Ground state of 24 particles with the Riesz repulsion 1/r² on an open cylinder

24 identical classical particles lie on the cylinder ρ = 1, 0 ≤ z ≤ 8 (ρ is the distance from the z axis). Each of the 276 pairs adds v = 1/r², with r the straight-line distance. Enclose the lowest energy E₀ over all configurations.

Bounds are rounded outwards (lower ones down, upper ones up) after allowing for numerical error, which can move even a round value. Gaps come from the printed bounds.

The tangent in r² at r = 5.96 gives v ≥ 0.056303 − 0.00079253r² (rounded outwards). All points lie in a ball of squared radius 17, so Σ_pairs r² ≤ 9792, and E₀ ≥ 7.7. A regular 24-gon at ρ = 1 has the distances 0.261, 0.518, 0.765, 1, 1.218, 1.414, 1.587, 1.732, 1.848, 1.932, 1.983, 2. Unrounded, they give v = 14.7, 3.73, 1.71, 1.00, 0.675, 0.500, 0.397, 0.333, 0.293, 0.268, 0.254, 0.250, so E₀ ≤ 576.

The best of 600 numerical descents (point group C2), with its particles grouped by place on the meridian, and with distances and energies from the unrounded positions:
particles | ρ | z | azimuths φ (°) | nearest r | Σv within
5 | 1 | 0 | 0 72 144 216 289 | 1.16 to 1.18 | 5.00
3 | 1 | 1.51 to 1.61 | 35 138 250 | 1.53 to 1.57 | 1.04
1 | 1 | 2.529 | 319 | 1.529 | 0
2 | 1 | 2.96 to 3.18 | 96 196 | 1.546 | 0.42
2 | 1 | 3.93 to 4.07 | 10 266 | 1.556 | 0.40
2 | 1 | 4.82 to 5.04 | 80 180 | 1.546 | 0.42
1 | 1 | 5.471 | 317 | 1.529 | 0
3 | 1 | 6.39 to 6.49 | 26 138 242 | 1.53 to 1.57 | 1.04
5 | 1 | 8 | 60 132 204 276 347 | 1.16 to 1.18 | 5.00
Pairs between rows add 28.78. The total, verified and rounded up, gives E₀ ≤ 42.10.

Let K(x, x′) = Σ_m K_m(s, s′) cos m(φ − φ′), s being the place on the meridian. If each K_m is a positive semidefinite form in a few functions of s, then Σ_ij K, with i = j included, is a sum of squares. Subtracting it and sharing the one-body terms among the pairs gives E₀ ≥ 276 min [v − 2K(x, x′) + W(x) + W(x′)] with W = −K(x, x)/23. With functions adapted to the trial configuration above, a semidefinite program picks K at sampled positions, and the minimum is then bounded rigorously on small cells that cover all positions. Its dual, the relaxed optimum, is a pair distribution that no configuration need have. The table gives its (uncertified) particle count and mean z in zones cut midway between the rows above. Gaps are relative to 24a|v′(a)| = 20.5, with a = 1.53 the median nearest distance.
functions for m = 0, 1, … | relaxed optimum | lower bound | gap | seconds
6 4 | 6.25 at 0.02, 1.98 at 1.81, 0.96 at 2.6, 1.9 at 3.01, 1.79 at 4, 1.94 at 4.98, 0.92 at 5.39, 2.01 at 6.18, 6.25 at 7.98 | 32.93 | 45% | 5.2
8 6 4 | 5.81 at ≈0, 2.09 at 1.73, 2.04 at 2.33, 0.44 at 3.26, 3.24 at 4.01, 0.44 at 4.72, 2.02 at 5.67, 2.12 at 6.28, 5.8 at 8 | 38.04 | 20% | 7.1
11 9 8 5 | 5.09 at ≈0, 3.42 at 1.67, 0.27 at 2.48, 2.43 at 3.11, 1.67 at 4.02, 2.35 at 4.9, 0.28 at 5.53, 3.42 at 6.34, 5.07 at 8 | 41.18 | 4.5% | 8.3
13 12 12 11 8 5 | 4.67 at ≈0, 3.33 at 1.53, 0.56 at 2.51, 2.64 at 3.06, 1.65 at 4.01, 2.59 at 4.95, 0.56 at 5.49, 3.34 at 6.47, 4.66 at 8 | 41.83 | 1.3% | 15
13 12 12 12 12 9 4 | 4.67 at ≈0, 3.34 at 1.54, 0.62 at 2.53, 2.41 at 3.04, 1.96 at 4.01, 2.37 at 4.97, 0.61 at 5.47, 3.35 at 6.46, 4.67 at 8 | 41.84 | 1.3% | 14

A harmonic costs nothing on a thin ring where its own sum vanishes. On the trial's first row of 5, the unrounded angles give Σ_ij cos m(φ − φ′) = 0.0002, 0.002, 0.01, 0.003, 24.96, 0.01 for m = 1 to 6. Of the best kernel's gap of 0.26 (with shares from unrounded values), 48% is the trial's Σ_ij K, led by m = 0 (29%), m = 1 (7%) and m = 2 (7%). Passing from sampled positions to whole cells loses 23%, and the rest is pairs above the minimum.

The number n of particles with 0.75 < z < 7.25 is 14 in the trial and 14.66 in the best kernel's relaxed optimum. Once n is fixed, pairs with two, one or no particles there can have separate minima. For n = 14 a new kernel gives 91 × 0.14452 + 140 × 0.15332 + 45 × 0.1611 ≥ 41.86. One more kernel is made for n = 0 to 13 together and one for n = 15 to 24 together (49 s in all), and each n takes the best bound from any kernel, the earlier ones included:
n | E, at least
0 to 11 | 42.84
12 | 42.46
13 | 42.09
14 to 15 | 41.86
16 | 41.96
17 | 42.07
18 to 24 | 42.18
Bounds above 42.10 rule out all but n = 13 to 17 for a ground state. In all, 41.86 ≤ E₀ ≤ 42.10, a gap of 1.2% against the tangent's 168%.